A few dressed operators in place of all of T1 and T2: 5 electrons in 7 orbitals of the radical anion of vinyllithium with the three bonds at C2 each 8° out of plane

C₂H₃Li⁻, the radical anion of vinyllithium (SMILES [Li]C=C, with its heavy atoms numbered from the left), with the three bonds at C2 each 8° out of plane. Bond lengths in Å: Li–C2 2.09; C2–C3 1.33. We keep 5 electrons in 7 atom-centred combinations of ROHF/cc-pVDZ orbitals of the doublet, and freeze the other 14. They are 1 = sp(Li→C2), 2 = sp(C2→Li), 3 = p(C2), 4 = p(C3), 5 = sp(Li), 6 = p(Li), 7 = p′(Li).

H = Σ h_pq E_pq + ½ Σ (pq|rs)(E_pq E_rs − δ_qr E_ps), where E_pq = a_p†a_q + b_p†b_q, and a and b annihilate up and down electrons. Our bounds are for this finite model, defined by these rounded integrals, with h_pq = h_qp, (pq|rs) = (qp|rs) = (rs|pq) and all others zero. Repulsion integrals under 3 were replaced by their mean field. All energies are in millihartree.
h11 = −804, h22 = −1647, h33 = −1491, h44 = −1217, h55 = −557, h66 = −673, h77 = −628, h12 = −172, h13 = −6, h14 = −2, h15 = −63, h17 = −17, h23 = 1, h24 = 2, h25 = 48, h26 = 2, h27 = −7, h34 = −125, h35 = −1, h36 = −42, h37 = 1, h45 = −2, h46 = −34, h47 = −7, h56 = −1, h57 = −29, h67 = −1
(11|11) = 249, (11|22) = 275, (11|33) = 249, (11|44) = 197, (11|55) = 160, (11|66) = 202, (11|77) = 191, (22|22) = 670, (22|33) = 553, (22|44) = 297, (22|55) = 140, (22|66) = 192, (22|77) = 186, (33|33) = 617, (33|44) = 334, (33|55) = 131, (33|66) = 183, (33|77) = 177, (44|44) = 592, (44|55) = 129, (44|66) = 170, (44|77) = 190, (55|55) = 217, (55|66) = 183, (55|77) = 184, (66|66) = 215, (66|77) = 192, (77|77) = 210
(12|12) = 10, (13|13) = 7, (15|15) = 8, (16|16) = 31, (17|17) = 18, (23|23) = 62, (24|24) = 3, (34|34) = 7, (56|56) = 27, (57|57) = 28, (67|67) = 15
(11|12) = 20, (11|13) = 4, (11|15) = 17, (11|17) = −7, (11|23) = 3, (11|25) = −7, (11|36) = 5, (11|57) = −6, (22|12) = 14, (22|15) = 14, (22|17) = 9, (22|25) = −19, (22|34) = −19, (22|46) = 4, (33|12) = 8, (33|15) = 12, (33|17) = 17, (33|25) = −16, (33|34) = −13, (33|36) = −4, (33|46) = 5, (33|57) = 5, (44|12) = 7, (44|15) = 8, (44|17) = 34, (44|25) = −9, (44|27) = −3, (44|34) = −12, (44|36) = 6, (44|46) = −3, (44|57) = 21, (55|15) = −8, (55|17) = −5, (55|25) = 5, (55|36) = −3, (55|46) = −3, (66|12) = 8, (66|13) = 4, (66|15) = 10, (66|17) = 3, (66|23) = 3, (66|25) = −3, (66|57) = 4, (77|12) = 7, (77|13) = 3, (77|15) = 7, (77|23) = 3, (77|57) = 9
(13|16) = 8, (13|23) = 7, (13|56) = 3, (13|67) = 3, (14|67) = 3, (15|17) = −3, (15|25) = −3, (15|57) = −5, (16|23) = 12, (16|37) = 3, (16|47) = 4, (16|56) = 18, (16|67) = 7, (17|57) = 12, (23|24) = −8, (23|56) = 4, (23|67) = 3, (35|56) = −3, (56|67) = 7

Can we bound the energy E of the lowest doublet to within 0.3 with a few well-chosen sums of cubic operators? The variational 2-RDM (two-electron reduced density matrix) lower bound, or bootstrap, is a semidefinite program. Its unknowns are the one- and two-body moments (expectation values), and it minimizes ⟨H⟩ under conditions that the true state meets. The moments that it finds, the minimizer, need not be those of any state. They can be taken real, and averaged over spin rotations. For an open shell, averaging over rotations makes the program smaller but the bound weaker. We start with the sum rules ⟨N⟩ = 5, ⟨E_pq N⟩ = 5⟨E_pq⟩ and ⟨S²⟩ = ¾, and with ⟨O†O⟩ ≥ 0 for every O that removes two electrons (the P condition), adds two (Q) or moves one (G). The three-index conditions T1 and T2 are large, so we impose them only on a few chosen operators, such as eigenvectors of their matrices at the current minimizer. Each can give a separate inequality, or a row of a small matrix, which covers their combinations too. At each step we try further conditions, shortlist them by their results, and from that list keep the cheapest that meets the target, or else the cheapest that gains at least nine tenths as much as the best.

For orbital 1, say, α1 = a1†a1, β1 = b1†b1, α1′ = 1 − α1, n1 = E11, q1 = n1 − 1, S1 is its spin, and s1 projects on single occupation. A configuration lists the number of electrons in each orbital. The upper bound comes from a trial state, here the lowest doublet eigenvector, at −3803.321. Its main configurations, with their weights rounded down, are 0211100 34.7%, 1111100 23.4%, 0202100 16.0%, 1102100 6.6%, 0220100 4.5%, 1120100 4.3%. Numbers are computed in floating point unless they are called proved. Proved bounds are rounded outwards. Unproved energies and gains can be off by 1 in their last digit, as we round them so that they add up. Working uses the printed numbers, an expectation value given without working uses the unrounded moments, and a 0 may be a small number rounded.

Step 1. P, Q and G give −3809.120, which leaves a gap of 5.799. We show a few of the moments, rounded, in units of 10⁻⁴. We mostly pick ones that differ a lot from the trial state's, or that a test below depends on.
moment | meaning | trial state | minimizer
s5 | sp(Li) singly occupied | 9926 | 9754
q1q3 | excess electrons in sp(Li→C2) times excess electrons in p(C2) | 1514 | 1658
S1·S3 | spin correlation of sp(Li→C2) and p(C2) | −118 | −180
S3·S5 | spin correlation of p(C2) and sp(Li) | −16 | −209
S4·S5 | spin correlation of p(C3) and sp(Li) | −20 | 172
E51 | an electron from sp(Li→C2) to sp(Li) | 687 | 828
E32² | a pair from sp(C2→Li) to p(C2) | −394 | −600
Against the trial state, the minimizer changes the terms of H that move no electrons by −4.04. Among the others, it saves most on moving a pair from sp(C2→Li) to p(C2) (−1.28), then an electron from sp(Li→C2) to sp(Li) (−1.11), then an electron from p(C2) to p(Li) (−0.81).

Erdahl's T1 condition is ⟨O†O + OO†⟩ ≥ 0 for any sum O of products of three annihilators. The three-body terms cancel. T2 is like T1, but for products of a creator followed by two annihilators.
We count one eigenvector for each spin multiplet, and mark the quartets with a star. T1's lowest eigenvalues are −123, −116, −90, −79, −72, −57, −49, −47, −42*, −41, −39. T2's lowest eigenvalues are −183, −174, −164, −161, −157, −144, −139, −136, −127, −124, −119. The lowest eigenvector of T2 begins 0.36 b4†b4b3 + 0.34 a3†b4a4 − 0.25 b3†b4b3 + 0.19 a4†b4a3 − 0.18 b6†b4b3. These terms carry 38% of its weight, and on their own give ⟨O†O + OO†⟩ = 949, so the small terms are what makes it negative.

To find the numbered tests, we scan thousands of simple three-index inequalities at the minimizer, and pick a few that it breaks, favouring short ones with a large estimated gain.

(1) This tests the amplitude for moving an electron from sp(Li→C2) to sp(C2→Li) with the T2 operators u = b1†a3a4, v = b2†a3a4 and w = b4†a2a3, writing (u,v) for ⟨u†v + vu†⟩.
(u,u) = ⟨β1′α3α4 + β1α3′α4′⟩ = ⟨β1 − β1α3 − β1α4 + α3α4⟩ = 2097 − 1041 − 1047 + 10 = 19
(v,v) = ⟨β2′α3α4 + β2α3′α4′⟩ = ⟨β2 − β2α3 − β2α4 + α3α4⟩ = 7869 − 2952 − 4521 + 10 = 406
(w,w) = ⟨α2α3β4′ + α2′α3′β4⟩ = ⟨β4 + α2α3 − α2β4 − α3β4⟩ = 5564 + 3081 − 4521 − 2999 = 1125
(u,v) = ⟨b2†b1 − b2†b1α3 − b2†b1α4⟩ = 3845 − 1649 − 2060 = 136
(u,w) = ⟨a4†b4†b1a2⟩ = −144
(v,w) = ⟨a4†b4†b2a2⟩ = −119
For O = 10u − 3v + w, (O,O) = 100(19) + 9(406) + 1125 − 60(136) + 20(−144) − 6(−119) = −3647, which is impossible. The trial state gives 3186. Mixing in 3647/6833 ≈ 53% of the trial state would repair it, so alone it can close at most that much of the gap.

T2′ extends T2 by letting each of its two squares add its own single annihilators, on any of the same orbitals, to O. Three sets in braces give the orbitals for each of O's three factors.
A condition's cost is its number of Lagrange multipliers: one for an equation or inequality, and r(r + 1)/2 for each spin block with r rows, which makes 3724 for P, Q and G. Its gain is the rise in the bound when we add it and solve again.
To search for good orbitals for a type of condition, we estimate the gains of many choices, solve with up to three of the most promising, and list the best. Other candidates may just take the orbitals of a numbered test. In all we solve with 13 conditions, and list 11.
condition | cost | gain
lowest T1 eigenvector | 1 | 0.063
lowest T2 eigenvector | 1 | 0.953
(1) alone | 1 | 0.268
9 lowest T1 eigenvectors as separate inequalities | 9 | 1.730
9 lowest T2 eigenvectors as separate inequalities | 9 | 1.154
18 lowest T1 eigenvectors as separate inequalities | 18 | 1.738
18 lowest T2 eigenvectors as separate inequalities | 18 | 1.377
9 lowest T1 eigenvectors as one matrix | 37 | 2.083
9 lowest T2 eigenvectors as one matrix | 45 | 1.642
T2 on {1,2,5,7}†{3,4}{3,4} | 146 | 0.746
T2′ on the commutators [H, a_p] | 231 | 0.000
We keep the 9 lowest T1 eigenvectors as one matrix, and the gap falls to 3.716.

Step 2.
moment | meaning | trial state | minimizer
s4 | p(C3) singly occupied | 6491 | 6567
S1·S5 | spin correlation of sp(Li→C2) and sp(Li) | −7 | −74
S4·S5 | spin correlation of p(C3) and sp(Li) | −20 | 64
E51 | an electron from sp(Li→C2) to sp(Li) | 687 | 815
E32E42 | electrons from sp(C2→Li) to p(C2) and from sp(C2→Li) to p(C3) | 365 | 421

T1's lowest eigenvalues are −118, −38, −35, −31, −29, −28, −24*, −23, −20, −18, −15*. T2's lowest eigenvalues are −149, −123, −85, −73, −66, −63, −62, −60, −56, −53, −52. The lowest eigenvector of T2 begins 0.44 a3†a5b3 + 0.37 a4†a5b4 − 0.36 a3†a5b4 − 0.35 a4†a5b3 − 0.23 a3†b5a3. These terms carry 64% of its weight, and on their own give ⟨O†O + OO†⟩ = 191.

(2) This tests the amplitude for moving an electron from p(C3) to p(Li) with the T1 operators u = a3a4b4, v = a3b4a6 and w = a2b2a4.
(u,u) = ⟨α3α4β4 + α3′α4′β4′⟩ = ⟨1 − α3 − α4 − β4 + α3α4 + α3β4 + α4β4⟩ = 118
(v,v) = ⟨α3β4α6 + α3′β4′α6′⟩ = ⟨1 − α3 − β4 − α6 + α3β4 + α3α6 + β4α6⟩ = 3273
(w,w) = ⟨α2β2α4 + α2′β2′α4′⟩ = ⟨1 − α2 − β2 − α4 + α2β2 + α2α4 + β2α4⟩ = 3618
(u,v) = ⟨a6†a4 − a6†a4α3 − a6†a4β4⟩ = 614
(u,w) = ⟨−a3†b4†b2a2⟩ = −211
(v,w) = 0
For O = 16u − 3v + w, (O,O) = 256(118) + 9(3273) + 3618 − 96(614) + 32(−211) − 6(0) = −2413, which is impossible. The trial state gives 3952.

Eigenvectors halfway to the trial state are taken at the mean of its moments and the minimizer's.
condition | cost | gain
(2) with any coefficients | 6 | 0.055
9 lowest T1 eigenvectors as separate inequalities | 9 | 0.565
9 lowest T2 eigenvectors as separate inequalities | 9 | 0.651
18 lowest T2 eigenvectors as separate inequalities | 18 | 0.823
9 lowest T1 eigenvectors halfway to the trial state as one matrix | 31 | 0.991
9 lowest T1 eigenvectors as one matrix | 37 | 0.804
9 lowest T2 eigenvectors as one matrix | 45 | 0.766
9 lowest T2 eigenvectors halfway to the trial state as one matrix | 45 | 1.248
9 lowest T1 eigenvectors in one matrix with those kept | 139 | 1.048
We keep the 9 lowest T2 eigenvectors halfway to the trial state as one matrix, and the gap falls to 2.468.

Step 3.
moment | meaning | trial state | minimizer
q5 | excess electrons in sp(Li) | −44 | −115
S3·S5 | spin correlation of p(C2) and sp(Li) | −16 | −174
S4·S5 | spin correlation of p(C3) and sp(Li) | −20 | 113
E51 | an electron from sp(Li→C2) to sp(Li) | 687 | 739
E63 | an electron from p(C2) to p(Li) | 2362 | 2437

T1's lowest eigenvalues are −38, −31, −30, −24, −23, −17, −15, −15*, −11*, −11, −8.7. T2's lowest eigenvalues are −65, −59, −56, −53, −45, −43, −42, −38, −37, −37, −34. The lowest eigenvector of T2 begins 0.37 b5†b4b3 − 0.24 b2†b4b3 − 0.23 a4†a5b4 + 0.21 a5†a4b3 − 0.19 a3†b4a2. These terms carry 33% of its weight, and on their own give ⟨O†O + OO†⟩ = 416.

We solve with 11 conditions, and list 9.
condition | cost | gain
lowest T1 eigenvector | 1 | 0.041
9 lowest T1 eigenvectors as separate inequalities | 9 | 0.190
9 lowest T2 eigenvectors as separate inequalities | 9 | 0.259
18 lowest T2 eigenvectors as separate inequalities | 18 | 0.311
9 lowest T1 eigenvectors as one matrix | 31 | 0.350
9 lowest T2 eigenvectors as one matrix | 45 | 0.380
9 lowest T1 eigenvectors in one matrix with those kept | 126 | 0.459
9 lowest T2 eigenvectors in one matrix with those kept | 171 | 0.589
T1 on {3,4}{2,3,6}{2,4,6} | 181 | 0.108
We keep the 9 lowest T2 eigenvectors in one matrix with those kept, and the gap falls to 1.879.

Step 4.
moment | meaning | trial state | minimizer
q2q3 | excess electrons in sp(C2→Li) times excess electrons in p(C2) | −1575 | −1637
S3·S5 | spin correlation of p(C2) and sp(Li) | −16 | 78
S4·S5 | spin correlation of p(C3) and sp(Li) | −20 | −131
E63 | an electron from p(C2) to p(Li) | 2362 | 2426
E21q4 | an electron from sp(Li→C2) to sp(C2→Li), times excess electrons in p(C3) | 664 | 623
Against the trial state, the minimizer changes the terms of H that move no electrons by −1.37. Among the others, it saves most on moving an electron from p(C2) to p(Li) (−0.51), then an electron from sp(Li→C2) to sp(Li) (−0.34), then an electron from sp(Li) to p′(Li) (−0.31).

T1's lowest eigenvalues are −26, −22, −17, −13, −12, −9.4, −8.7*, −4.6, −3.7*, −3.4, −2.1. T2's lowest eigenvalues are −37, −32, −31, −29, −27, −26, −24, −23, −22, −20, −20. The lowest eigenvector of T2 begins 0.30 b4†b4b3 − 0.24 b3†b4b3 + 0.21 a4†a4b3 − 0.20 a4†b3a1 − 0.19 a4†b3a2. These terms carry 27% of its weight, and on their own give ⟨O†O + OO†⟩ = 480.

(3) This tests the amplitude for moving an electron from sp(Li→C2) to sp(C2→Li) with the T1 operators u = a2a3a4, v = a1a3a4 and w = a1a4a6.
(u,u) = ⟨α2α3α4 + α2′α3′α4′⟩ = ⟨1 − α2 − α3 − α4 + α2α3 + α2α4 + α3α4⟩ = 56
(v,v) = ⟨α1α3α4 + α1′α3′α4′⟩ = ⟨1 − α1 − α3 − α4 + α1α3 + α1α4 + α3α4⟩ = 328
(w,w) = ⟨α1α4α6 + α1′α4′α6′⟩ = ⟨1 − α1 − α4 − α6 + α1α4 + α1α6 + α4α6⟩ = 3135
(u,v) = ⟨−a2†a1 + a2†a1α3 + a2†a1α4⟩ = −139
(u,w) = ⟨−a1†a6†a3a2⟩ = −385
(v,w) = ⟨a6†a3 − a6†a3α1 − a6†a3α4⟩ = 975
For O = 12u + 8v − w, (O,O) = 144(56) + 64(328) + 3135 + 192(−139) − 24(−385) − 16(975) = −857, which is impossible. The trial state gives 161. So alone it can close at most 857/1018 ≈ 84% of the gap.

We solve with 12 conditions, and list 10.
condition | cost | gain
(3) alone | 1 | 0.023
9 lowest T1 eigenvectors as separate inequalities | 9 | 0.141
9 lowest T2 eigenvectors as separate inequalities | 9 | 0.166
18 lowest T2 eigenvectors as separate inequalities | 18 | 0.185
8 lowest T1 eigenvectors halfway to the trial state as one matrix | 24 | 0.229
9 lowest T1 eigenvectors as one matrix | 31 | 0.195
9 lowest T2 eigenvectors as one matrix | 45 | 0.249
9 lowest T1 eigenvectors in one matrix with those kept | 126 | 0.251
T1 on {2,3}{3,4}{1,2,4,6} | 281 | 0.101
9 lowest T2 eigenvectors in one matrix with those kept | 378 | 0.418
We keep the 9 lowest T2 eigenvectors in one matrix with those kept, and the gap falls to 1.461.

Step 5.
moment | meaning | trial state | minimizer
n6 | electrons in p(Li) | 753 | 808
q5 | excess electrons in sp(Li) | −44 | −78
s5 | sp(Li) singly occupied | 9926 | 9886
E51 | an electron from sp(Li→C2) to sp(Li) | 687 | 730
E63 | an electron from p(C2) to p(Li) | 2362 | 2397

T1's lowest eigenvalues are −10, −9.2, −8.4, −5.8, −5.3, −4.7, −3.6*, −2.0*, −2.0, −0.5*, −0.2. T2's lowest eigenvalues are −17, −16, −15, −14, −14, −13, −12, −12, −11, −11, −11. The lowest eigenvector of T2 begins 0.31 a2†a5b2 + 0.27 a4†a5b4 + 0.25 a3†a5b3 + 0.24 a1†a5b1 − 0.17 b4†b4b3. These terms carry 32% of its weight, and on their own give ⟨O†O + OO†⟩ = 201.

condition | cost | gain
9 lowest T1 eigenvectors as separate inequalities | 9 | 0.067
9 lowest T2 eigenvectors as separate inequalities | 9 | 0.104
9 lowest T1 eigenvectors as one matrix | 31 | 0.094
11 lowest T1 eigenvectors as one matrix | 42 | 0.097
9 lowest T2 eigenvectors as one matrix | 45 | 0.139
9 lowest T2 eigenvectors halfway to the trial state as one matrix | 45 | 0.230
9 lowest T1 eigenvectors in one matrix with those kept | 126 | 0.124
9 lowest T2 eigenvectors in one matrix with those kept | 666 | 0.269
We keep the 9 lowest T2 eigenvectors in one matrix with those kept, and the gap falls to 1.192.

Step 6.
moment | meaning | trial state | minimizer
s5 | sp(Li) singly occupied | 9926 | 9896
S3·S5 | spin correlation of p(C2) and sp(Li) | −16 | −59
S4·S5 | spin correlation of p(C3) and sp(Li) | −20 | 16
E51 | an electron from sp(Li→C2) to sp(Li) | 687 | 731
E61E65 | electrons from sp(Li→C2) to p(Li) and from sp(Li) to p(Li) | −123 | −164

T1's lowest eigenvalues are −9.0, −6.7, −6.0, −4.4, −3.5, −2.6, −2.3*, −1.0, −0.7*. T2's lowest eigenvalues are −12, −12, −11, −9.9, −8.6, −7.8, −7.3, −7.3*, −7.0, −6.7, −6.4*. The lowest eigenvector of T2 begins 0.34 a3†a5b3 + 0.33 a4†a5b4 − 0.20 a6†b6a5 + 0.20 a2†a5b2 + 0.20 a1†a5b1. These terms carry 34% of its weight, and on their own give ⟨O†O + OO†⟩ = 12.

condition | cost | gain
lowest T1 eigenvector | 1 | 0.018
9 lowest T1 eigenvectors as separate inequalities | 9 | 0.063
9 lowest T2 eigenvectors as separate inequalities | 9 | 0.078
9 lowest T1 eigenvectors as one matrix | 31 | 0.089
9 lowest T2 eigenvectors halfway to the trial state as one matrix | 31 | 0.155
9 lowest T2 eigenvectors as one matrix | 37 | 0.111
9 lowest T1 eigenvectors in one matrix with those kept | 126 | 0.099
9 lowest T2 eigenvectors in one matrix with those kept | 991 | 0.207
We keep the 9 lowest T2 eigenvectors in one matrix with those kept, and the gap falls to 0.985.

We stop here, at our limit of six steps.

These six additions cost 2288, and fall short of the target. Leaving out each addition in turn would lose 0.000, 0.000, 0.000, 0.000, 0.000 and 0.207. For comparison, P, Q and G would leave 1.666 with all of T1 at a cost of 6958, or 0.181 with all of T2′ at a cost of 74781.

For the member of the multiplet with Sz = S, which S₊ annihilates, instead of the average over rotations, P, Q and G alone would cost 10675 and leave an energy gap of 4.624.

For the conditions that we kept, the Lagrange multipliers write H as a constant plus terms with nonnegative expectation values (a sum-of-squares certificate, too long to print). Rounding them and the trial state, checking in exact arithmetic and rounding the result outwards proves −3804.306 ≤ E ≤ −3803.321.
Evaluating the certificate in the trial state shows where the remaining gap is, rounded so as to add up: 0.150 in P, 0.026 in Q, 0.307 in G, 0.009 in step 5's addition and 0.493 in step 6's addition. The other conditions have under 0.001 each.